Bounds from concavity in the Hubbard model on a chain with four-rings and four sites per cell at n = 7/8

Spin-½ electrons move on an infinite one-dimensional lattice with sites A, B, C and D in each cell. Each cell's bonds, with the far end's cell offset in brackets, are of two types:
  α: A–C
  β: B–C, C–D, C–B(1), C–D(1)
Coordination numbers are 1 for A, 2 for B and D, and 5 for C.

  H = −Σ_bonds t T_ij + Σ_sites U d_i,

with T_ij = Σ_σ (c†_iσ c_jσ + h.c.), n_i = n_i↑ + n_i↓ and d_i = n_i↑ n_i↓. Here t = 1 and U = 6. There are n = 7/8 electrons per site, or 7/2 per cell, and e is the ground-state energy per site. What do energy bounds at other values of U prove about w = ⟨∂H/∂U⟩ per site, in any ground state at U = 6?

Bounds on e and w are rounded outwards (lower ones down, upper ones up), and a tiny safety margin can shift even round values. Gaps come from the printed numbers.

Here w = 0.25⟨d_i on A⟩ + 0.5⟨d_i on B and D⟩ + 0.25⟨d_i on C⟩, averaged over equivalent terms. The ground state at U = 6 is a trial state at any other U, so e(U) ≤ e(6) + (U − 6)w. A lower bound at a larger U therefore limits w from below, and one at a smaller U from above.

Lower bounds come from Anderson's argument. In a symmetry-averaged state equivalent terms have equal means, so one cell of H − μ Σ n_i has the same mean as any cluster operator h with the same total coefficient for each type of term. That mean is at least the lowest level of h over all particle numbers. The equivalent sites are B ~ D. The coefficients are optimized on the sites A0 B0 C0 D0, and then on C0 A1 B1 C1 D1 B2 C2 D2, there with T_ij and S_i·S_j allowed on further pairs (S_i the spin at i), in 5 s a point. Sites are named by position, so B1 is site B of cell 1. Upper bounds are from matrix-product states of bond dimension up to 56. The gap between the two is given relative to the energy that the upper bound gains over uncorrelated sites, filled at random so as to minimize just the on-site terms. These have energy 0.

At U = 6, with sites numbered from 1 as listed, the coefficients on four sites, at μ = 1.27, round to
  h = −T_13 − 4(T_23 + T_34)/2 + 6 d_1 + 12(d_2 + d_4)/2 + 6 d_3 − 1.27 n_1 − 2.54(n_2 + n_4)/2 − 1.27 n_3.
With 0, 1, 2, … electrons the lowest levels are about 0.00, −4.27, −7.21, −8.248, −8.251, −4.79, −0.29, 6.11, 13.84. The proved minimum gives e ≥ [−8.2513 + 1.27 × 3.5]/4 ≥ −0.952.

At U = 12, the coefficients on four sites, at μ = 1.94, round to
  h = −T_13 − 4(T_23 + T_34)/2 + 12 d_1 + 24(d_2 + d_4)/2 + 12 d_3 − 1.94 n_1 − 3.88(n_2 + n_4)/2 − 1.94 n_3.
The levels are about 0.00, −4.94, −8.05, −9.695, −9.693, −1.58, 8.19, 19.42, 32.48. The proved minimum gives e ≥ [−9.6954 + 1.94 × 3.5]/4 ≥ −0.727.

The table's other lower bounds, including all those on 8 sites, come from separate certificates that are not shown. Unless stated otherwise, what follows uses the better lower bound in each row.
U | lower bound, 4 sites | lower bound, 8 sites | upper bound | gap
0 | −1.501 | −1.119 | – | –
1.5 | −1.317 | −0.936 | – | –
3 | −1.167 | −0.804 | −0.746 | 7.8%
4.5 | −1.047 | −0.709 | – | –
6 | −0.952 | −0.641 | −0.592 | 8.3%
9 | −0.815 | −0.555 | – | –
12 | −0.727 | −0.506 | −0.473 | 7.0%
18 | −0.622 | −0.455 | – | –
24 | −0.564 | −0.428 | – | –

The chords from U = 6 are:
  to 0: w ≤ (−0.592 + 1.119)/6 ≤ 0.088
  to 1.5: w ≤ (−0.592 + 0.936)/4.5 ≤ 0.077
  to 3: w ≤ (−0.592 + 0.804)/3 ≤ 0.071
  to 4.5: w ≤ (−0.592 + 0.709)/1.5 ≤ 0.078
  to 9: w ≥ (−0.555 + 0.592)/3 ≥ 0.012
  to 12: w ≥ (−0.506 + 0.592)/6 ≥ 0.014
  to 18: w ≥ (−0.455 + 0.592)/12 ≥ 0.011
  to 24: w ≥ (−0.428 + 0.592)/18 ≥ 0.009
So 0.014 ≤ w ≤ 0.071, from U = 12 and 3. The trial state has 0.035 (uncertified). With four sites the range is 0.001 to 0.152. The short chord to 9 is not the best, and over so small a step the gap 0.049 amounts to 0.016 in w.

At U = 3 the best chords go to 6 and 0: w ≥ (−0.641 + 0.746)/3 ≥ 0.035 and w ≤ (−0.746 + 1.119)/3 ≤ 0.125, against 0.072 in the trial state.
At U = 12 the best chords go to 24 and 9: w ≥ (−0.428 + 0.473)/12 ≥ 0.003 and w ≤ (−0.473 + 0.555)/3 ≤ 0.028, against 0.012 in the trial state.
Thus w falls by at least 0.007 from U = 3 to 12. Concavity also fills in the table: e(7.5) is at least the average of −0.641 and −0.555, so at least −0.598, and at most −0.592 + 1.5 × (0.071) ≤ −0.485.